A ladder of bounds on the lowest ¹A₁, ³B₂ and ¹B₂ levels of He₃H⁵⁺ (square, R = 1.25 bohr)

Two electrons move in the continuum around fixed nuclei: He(1), He(2), He(3) and H go round a square of side R, where R = 1.25. In atomic units Ĥ = h₁ + h₂ + 1/r₁₂, with h = −∇²/2 − 2/r_He(1) − 2/r_He(2) − 2/r_He(3) − 1/r_H. Energies omit the nuclear repulsion, 2·2/1.25 + 2·4/1.25 + 2/1.768 + 4/1.768 ≈ 12.994. The point group is C2v, with He(1) at (0, 0.88, −0.13), He(2) at (0, 0, 0.76), He(3) at (0, −0.88, −0.13) and H at (0, 0, −1.01). In each of the sectors ¹A₁ (totally symmetric), ³B₂ (transforming like y) and ¹B₂, the levels are E₀ ≤ E₁ ≤ …, with each multiplet counted once. Enclose E₀.

Bounds are rounded outwards (lower ones and ρ down, upper ones up). Percentage gaps come from the printed numbers.

The simplest bound unites the centres. With the hydrogen-like g_A = −∇²/2 − 7/r_A, h = (2/7)g_He(1) + (2/7)g_He(2) + (2/7)g_He(3) + (1/7)g_H, so dropping the repulsion and filling each g's shells gives at least −49 for singlets (1s²) and −30.625 for triplets (1s 2s). The states of h below −1.24 are counted by the eigenvalues above 1 of its Birman–Schwinger kernel. Expanding that in 2024 Sturmians, with a bound on the rest, shows that eigenvalue number 29 is at most 0.962, so there are only 28: 12×a₁ + 7×b₂ + 6×b₁ + 3×a₂. Gaussian orbitals |i⟩ approximate those, and 5×a₁ + 3×b₂ + a₂ + b₁ more allow for correlation. Bounds on their residuals prove h ≥ Σ eᵢ|i⟩⟨i| − 1.24(1 − P), where P projects on all 38. These are the main ones used below, with their radius about the centre of charge, their mean inverse distance from each kind of centre (which shows where they sit) and their e:

orbital | √⟨r²⟩ | ⟨1/r_He(1)⟩ | ⟨1/r_He(2)⟩ | ⟨1/r_H⟩ | e
1a₁ | 0.913 | 1.15 | 1.46 | 0.82 | −6.359
1b₂ | 1.13 | 1.46 | 0.81 | 0.77 | −5.122
2a₁ | 1.14 | 0.94 | 1.59 | 0.94 | −4.722
3a₁ | 1.4 | 0.99 | 0.73 | 1.21 | −3.372
2b₂ | 1.7 | 0.70 | 0.75 | 0.62 | −2.680
3b₂ | 2.4 | 0.61 | 0.47 | 0.48 | −2.278

¹A₁ has 17·18/2 (a₁⊗a₁) + 10·11/2 (b₂⊗b₂) + 7·8/2 (b₁⊗b₁) + 4·5/2 (a₂⊗a₂) = 246 configurations. ³B₂ has 17·10 (a₁⊗b₂) + 7·4 (b₁⊗a₂) = 198 configurations. ¹B₂ has 17·10 (a₁⊗b₂) + 7·4 (b₁⊗a₂) = 198 configurations. Without repulsion a configuration has its bare energy, the sum of its e. A state with an electron outside P is only known to lie above −6.359 − 1.24 = −7.599, a ceiling on every bound from these orbitals. Bazley's projection restores part of the repulsion: by Cauchy–Schwarz, 1/r₁₂ is at least the operator that is (Q r₁₂ Q)⁻¹ on a set Q of configurations and 0 elsewhere, so that replacement lowers every level.

Alone in Q, a configuration is lifted by 1/⟨r₁₂⟩, which is less than its true ⟨1/r₁₂⟩, while the others stay at their bare energies. The lowest few are:

sector | configuration | bare | ⟨r₁₂⟩ | bare + 1/⟨r₁₂⟩ | ⟨1/r₁₂⟩
¹A₁ | (1a₁)² | −6.359 − 6.359 = −12.718 | 1.162 | −11.86 | 1.12
¹A₁ | 1a₁ 2a₁ | −6.359 − 4.722 = −11.081 | 1.121 | −10.19 | 1.22
¹A₁ | (1b₂)² | −5.122 − 5.122 = −10.244 | 1.419 | −9.54 | 1.04
¹A₁ | 1a₁ 3a₁ | −6.359 − 3.372 = −9.731 | 1.576 | −9.10 | 0.859
³B₂ | 1a₁ 1b₂ | −6.359 − 5.122 = −11.481 | 1.605 | −10.86 | 0.701
³B₂ | 1b₂ 2a₁ | −5.122 − 4.722 = −9.844 | 1.600 | −9.22 | 0.711
³B₂ | 1a₁ 2b₂ | −6.359 − 2.680 = −9.039 | 1.809 | −8.49 | 0.649
³B₂ | 1a₁ 3b₂ | −6.359 − 2.278 = −8.637 | 2.418 | −8.22 | 0.487
¹B₂ | 1a₁ 1b₂ | −6.359 − 5.122 = −11.481 | 1.084 | −10.56 | 1.22
¹B₂ | 1b₂ 2a₁ | −5.122 − 4.722 = −9.844 | 1.399 | −9.13 | 0.941
¹B₂ | 1a₁ 2b₂ | −6.359 − 2.680 = −9.039 | 1.770 | −8.47 | 0.739
¹B₂ | 1a₁ 3b₂ | −6.359 − 2.278 = −8.637 | 2.405 | −8.22 | 0.541

With Q made of all configurations of the lowest orbitals (41 s in all), each sector's first two levels are bounded as follows:

orbitals | size of Q in ¹A₁ | E₀ ≥ | E₁ ≥ | size of Q in ³B₂ | E₀ ≥ | E₁ ≥ | size of Q in ¹B₂ | E₀ ≥ | E₁ ≥
1 | 1 | −11.858 | −11.081 | 0 | −11.481 | −9.844 | 0 | −11.481 | −9.844
2 | 2 | −11.833 | −11.081 | 1 | −10.858 | −9.844 | 1 | −10.559 | −9.844
3 | 4 | −11.809 | −10.170 | 2 | −10.856 | −9.215 | 2 | −10.548 | −9.102
4 | 5 | −11.804 | −10.170 | 2 | −10.856 | −9.215 | 2 | −10.548 | −9.102
6 | 12 | −11.779 | −10.154 | 4 | −10.837 | −9.214 | 4 | −10.525 | −9.094
9 | 20 | −11.777 | −10.139 | 11 | −10.832 | −9.202 | 11 | −10.512 | −9.085
13 | 34 | −11.771 | −10.119 | 21 | −10.826 | −9.189 | 21 | −10.493 | −9.071
28 | 133 | −11.762 | −10.105 | 102 | −10.820 | −9.182 | 102 | −10.479 | −9.060
33 | 192 | −11.743 | −10.091 | 153 | −10.811 | −9.171 | 153 | −10.460 | −9.042
38 | 246 | −11.731 | −10.055 | 198 | −10.803 | −9.158 | 198 | −10.429 | −9.022

For a normalized ψ of K symmetrized correlated Gaussians, λ = ⟨Ĥ⟩ is an upper bound and r = (Ĥ − λ)ψ is the residual. If λ < ρ ≤ E₁, then (Ĥ − E₀)(Ĥ − ρ) ≥ 0, which gives Temple's E₀ ≥ λ − ‖r‖²/(ρ − λ). Even with half its kinetic energy, h is certified to stay above −8.5. So with T the electrons' kinetic energy and any s > 0, Ĥ + c ≥ (T + s)/2 for c = 17 + s/2. Dividing the product by Ĥ + c discounts the residual's short wavelengths, and gives the weighted bound E₀ ≥ λ − μ(ρ + c)/(ρ − λ) for a certified μ ≥ 2⟨r|(T + s)⁻¹|r⟩. Both norms are rounded up far enough to cover the rounding of λ.

¹A₁ has ρ = −10.055, s = 2 and c = 18:

K | λ | ‖r‖² | μ | Temple's bound | weighted bound | seconds
4 | −11.583 | 7.92 | 0.212 | −16.77 | −12.686 | 0.3
8 | −11.648 | 6.30 | 0.0944 | −15.61 | −12.119 | 0.6
16 | −11.676 | 3.85 | 0.0266 | −14.06 | −11.807 | 1.2
32 | −11.6852 | 1.97 | 0.00589 | −12.90 | −11.7140 | 2.9
64 | −11.68723 | 0.940 | 0.000906 | −12.264 | −11.69165 | 8.2
128 | −11.687526 | 0.383 | 0.000101 | −11.923 | −11.688018 | 27
256 | −11.6875572 | 0.145 | 1.17×10⁻⁵ | −11.7764 | −11.6876142 | 100

In the last row ρ − λ = 1.6325572, so the weighted bound subtracts 1.17×10⁻⁵·7.945/1.6325572 ≤ 0.0000570.

³B₂ has ρ = −9.158, s = 2 and c = 18:

K | λ | ‖r‖² | μ | Temple's bound | weighted bound | seconds
4 | −10.701 | 7.85 | 0.164 | −15.79 | −11.641 | 0.3
8 | −10.756 | 5.17 | 0.0632 | −14.00 | −11.106 | 0.6
16 | −10.7805 | 3.14 | 0.0162 | −12.72 | −10.8688 | 1.4
32 | −10.7861 | 1.64 | 0.00318 | −11.80 | −10.8034 | 3.0
64 | −10.78724 | 0.658 | 0.000471 | −11.192 | −10.78980 | 8.4
128 | −10.787390 | 0.322 | 5.31×10⁻⁵ | −10.986 | −10.787679 | 27
256 | −10.7874067 | 0.121 | 7.40×10⁻⁶ | −10.8617 | −10.7874469 | 100

In the last row ρ − λ = 1.6294067, so the weighted bound subtracts 7.40×10⁻⁶·8.842/1.6294067 ≤ 0.0000402.

¹B₂ has ρ = −9.022, s = 5 and c = 19.5:

K | λ | ‖r‖² | μ | Temple's bound | weighted bound | seconds
4 | −10.257 | 8.41 | 0.175 | −17.07 | −11.742 | 0.3
8 | −10.329 | 6.53 | 0.0706 | −15.33 | −10.895 | 0.6
16 | −10.357 | 3.64 | 0.0196 | −13.09 | −10.511 | 1.3
32 | −10.3653 | 2.10 | 0.00431 | −11.93 | −10.3990 | 2.9
64 | −10.36710 | 0.879 | 0.000675 | −11.021 | −10.37236 | 7.6
128 | −10.367345 | 0.380 | 8.30×10⁻⁵ | −10.650 | −10.367992 | 26
256 | −10.3673748 | 0.132 | 1.08×10⁻⁵ | −10.4655 | −10.3674590 | 100

In the last row ρ − λ = 1.3453748, so the weighted bound subtracts 1.08×10⁻⁵·10.478/1.3453748 ≤ 0.0000842.

Here are the lower bounds together. In brackets is each one's gap to the best upper bound, relative to the ionization energy (the ion's ground energy, from a separate trial function, less this level's upper bound: −6.356 + 11.687 = 5.331 for ¹A₁, −6.356 + 10.787 = 4.431 for ³B₂, −6.356 + 10.367 = 4.011 for ¹B₂).

method | ¹A₁ | ³B₂ | ¹B₂
united centres | −49 (700%) | −30.625 (448%) | −49 (963%)
bare | −12.718 (19%) | −11.481 (16%) | −11.481 (28%)
Bazley, one configuration | −11.858 (3.2%) | −10.858 (1.6%) | −10.559 (4.8%)
Bazley, 38 orbitals | −11.731 (0.81%) | −10.803 (0.35%) | −10.429 (1.5%)
Temple | −11.7764 (1.7%) | −10.8617 (1.7%) | −10.4655 (2.4%)
weighted | −11.6876142 (0.0011%) | −10.7874469 (0.00091%) | −10.3674590 (0.0021%)
E₀ ∈ | [−11.6876142, −11.6875572] | [−10.7874469, −10.7874067] | [−10.3674590, −10.3673748]

³B₂ − ¹A₁ is in [0.9001103, 0.9002075], and the first row whose bound on ³B₂ proves that order is "bare". ¹B₂ − ¹A₁ is in [1.3200982, 1.3202394], and the first row whose bound on ¹B₂ proves that order is "bare". Adding at least 12.994 for the centres puts ¹A₁ above 1.306, at least 5.306 above separated ground-state He⁺ + He⁺ + He²⁺ + H⁺ (−2 − 2 = −4). Adding at least 12.994 for the centres puts ³B₂ above 2.206, at least 6.206 above separated ground-state He⁺ + He⁺ + He²⁺ + H⁺. The lowest triplet is ³B₂, as the same methods give ³A₁ ≥ −10.369, ³B₁ ≥ −9.206 and ³A₂ ≥ −8.245. The last trial functions have these means, which are not bounds (Σ runs over the electrons, and equivalent centres are averaged):

state | kinetic energy | r₁₂ | 1/r₁₂ | Σ1/r_He(1) | Σ1/r_He(2) | Σ1/r_H
¹A₁ | 3.714 | 1.32 | 0.943 | 2.308 | 2.727 | 1.660
³B₂ | 4.929 | 1.67 | 0.668 | 2.605 | 2.195 | 1.576
¹B₂ | 4.788 | 1.26 | 1.003 | 2.427 | 2.460 | 1.530